Classical spins with off-diagonal and single-ion terms on the fcc lattice, with J₁, Γ₁, J₃ and A

The infinite fcc lattice consists of the integer points (x, y, z) with x + y + z even, with metric R² = x² + y² + z². Each site has a classical unit vector S in three dimensions, and each pair of class 1 has the energy J₁ S·S′ − Γ₁ n_αn_β(S_αS′_β + S_βS′_α) and each pair of class 3 has the energy J₃ S·S′. For the separation (x, y, z) from S to S′, n is the shortest integer vector along it, and α, β are the axes on which n is not zero. Each site adds A S_z².

class | R² | example | pairs per site
1 | 2 | (0,0,0) to (1,1,0) | 6
3 | 6 | (0,0,0) to (2,1,1) | 12

Bound the ground-state energy per site, E₀, for (J₁, Γ₁, J₃, A) = (4, 3, −2, −3), (6, −1, 1, 1), (−1, −6, −1, −2) and (−2, −3, 1, 3).

Decimal bounds are rounded outwards (lower ones down, upper ones up). Gaps come from the printed bounds.

The Luttinger–Tisza method relaxes |S| = 1 on every site to ⟨|S|²⟩ = 1 on average. The energy is then a quadratic form in Fourier modes, so E₀ ≥ min λ(k), where λ is the lowest eigenvalue of Λ = ½ Σ M e^(ik·r), summed over the separations r, with M the matrix of a bond S·MS′ (and twice the single-ion matrix at r = 0). Here k·r = ux + vy + wz. The nonzero upper entries are
Λ(x,x) = Λ(y,y) = 2J₁(cos u cos v + cos u cos w + cos v cos w) + 4J₃(cos 2u cos v cos w + cos u cos 2v cos w + cos u cos v cos 2w)
Λ(x,y) = 2Γ₁ sin u sin v
Λ(x,z) = 2Γ₁ sin u sin w
Λ(y,z) = 2Γ₁ sin v sin w
Λ(z,z) = 2J₁(cos u cos v + cos u cos w + cos v cos w) + 4J₃(cos 2u cos v cos w + cos u cos 2v cos w + cos u cos v cos 2w) + A

Symmetric points of the zone, with some exact eigenvalues, are:
k₁ = (0°, 0°, 0°): 6J₁ + 12J₃ (×2), 6J₁ + 12J₃ + A
k₂ = (180°, 0°, 0°): −2J₁ − 4J₃ (×2), A − 2J₁ − 4J₃
k₃ = (0°, 0°, 180°): −2J₁ − 4J₃ (×2), A − 2J₁ − 4J₃
k₄ = (180°, 0°, 90°): 4J₃ − 2J₁ (×2), 4J₃ + A − 2J₁
k₅ = (90°, 90°, 90°): −2Γ₁, and two more

For (4, 3, −2, −3), the largest singular value of M is 7 in class 1 and 2 in class 3, and the single-ion term is at least −3, so term by term E₀ ≥ −6·7 − 12·2 − 3 = −69.
In floating point, λ = −3, −3, −3, −19, −8.1047 at the symmetric points. The least found is −19.1386, at k = (92.6°, 0°, 162.4°). A grid of N steps along each reciprocal period misses at most B(2π/N)²/8, where B sums bounds on Λ's second derivatives in those phases. With B = 162, the grids N = 8, 64, 8192 (refined only where needed, in interval arithmetic) have the least λ = −19, −19.1245, −19.1386, and so prove E₀ ≥ −31.5, −19.32, −19.1387, in 3 s. The eigenvector there is linearly polarized.
Collinear spins with periods (2,0,0), (0,2,0), (1,1,2), pointing along [0,0,1] at (0,0,0), (0,1,1); [0,0,−1] at (1,1,0), (1,0,1), have energies per site, coupling by coupling, of (−8, 0, −8, −3) and E = −19. So −19.1387 ≤ E₀ ≤ −19. Relative to the size of the upper bound, the gaps were 263% (terms) and 0.73% (Luttinger–Tisza).

For (6, −1, 1, 1), the largest singular value of M is 7 in class 1 and 1 in class 3, and the single-ion term is at least 0, so term by term E₀ ≥ −6·7 − 12·1 = −54.
Here λ = 48, −16, −16, −8, −3.7016 at the symmetric points. The least found is −16, at k₂ and k₃. With B = 114, the grids N = 8, 64, 8192 each have the least λ = −16, and so prove E₀ ≥ −24.8, −16.14, −16.0001, in 0.3 s.
Collinear spins with periods (1,0,1), (1,0,−1), (0,2,0), pointing along [0,1,0] at (0,0,0); [0,−1,0] at (1,1,0), have energies (−12, 0, −4, 0) and E = −16. So −16.0001 ≤ E₀ ≤ −16. The gaps were 238% (terms) and 0.00063% (Luttinger–Tisza, all from the grid and rounding).

For (−1, −6, −1, −2), the largest singular value of M is 7 in class 1 and 1 in class 3, and the single-ion term is at least −2, so term by term E₀ ≥ −6·7 − 12·1 − 2 = −56.
Here λ = −20, 4, 4, −4, −24.6918 at the symmetric points. The least found is −24.6918, at k₅. With B = 99, the grids N = 8, 64, 8192 each have the least λ = −24.6918, and so prove E₀ ≥ −32.4, −24.82, −24.6919, in 0.4 s.
Collinear spins with periods (1,0,1), (0,1,1), (1,1,−2), pointing along [−1133,−1133,1198] at (0,0,0); [1133,1133,−1198] at (2,0,0), have energies (0, −23.9747, 0, −0.7171) and E ≤ −24.6918. So −24.6919 ≤ E₀ ≤ −24.6918. The gaps were 127% (terms) and 0.00040% (Luttinger–Tisza, all from the grid and rounding).

For (−2, −3, 1, 3), the largest singular value of M is 5 in class 1 and 1 in class 3, and the single-ion term is at least 0, so term by term E₀ ≥ −6·5 − 12·1 = −42.
Here λ = 0, 0, 0, 8, −11.1047 at the symmetric points. The least found is −12.6419, at k = (60.5°, 60.5°, 58.2°). With B = 90, the grids N = 8, 64, 8192 have the least λ = −12.3640, −12.6342, −12.6419, and so prove E₀ ≥ −19.4, −12.75, −12.6420, in 1 s. The eigenvector there is linearly polarized.
Noncoplanar spins, optimized in the 27-site cell with periods (3,3,0), (3,0,3), (0,3,3) (directions not listed), have energies (−2.8462, −8.3310, −1.6911, 0.6963) and E ≤ −12.1720. So −12.6420 ≤ E₀ ≤ −12.1720. The gaps were 245% (terms) and 3.9% (Luttinger–Tisza).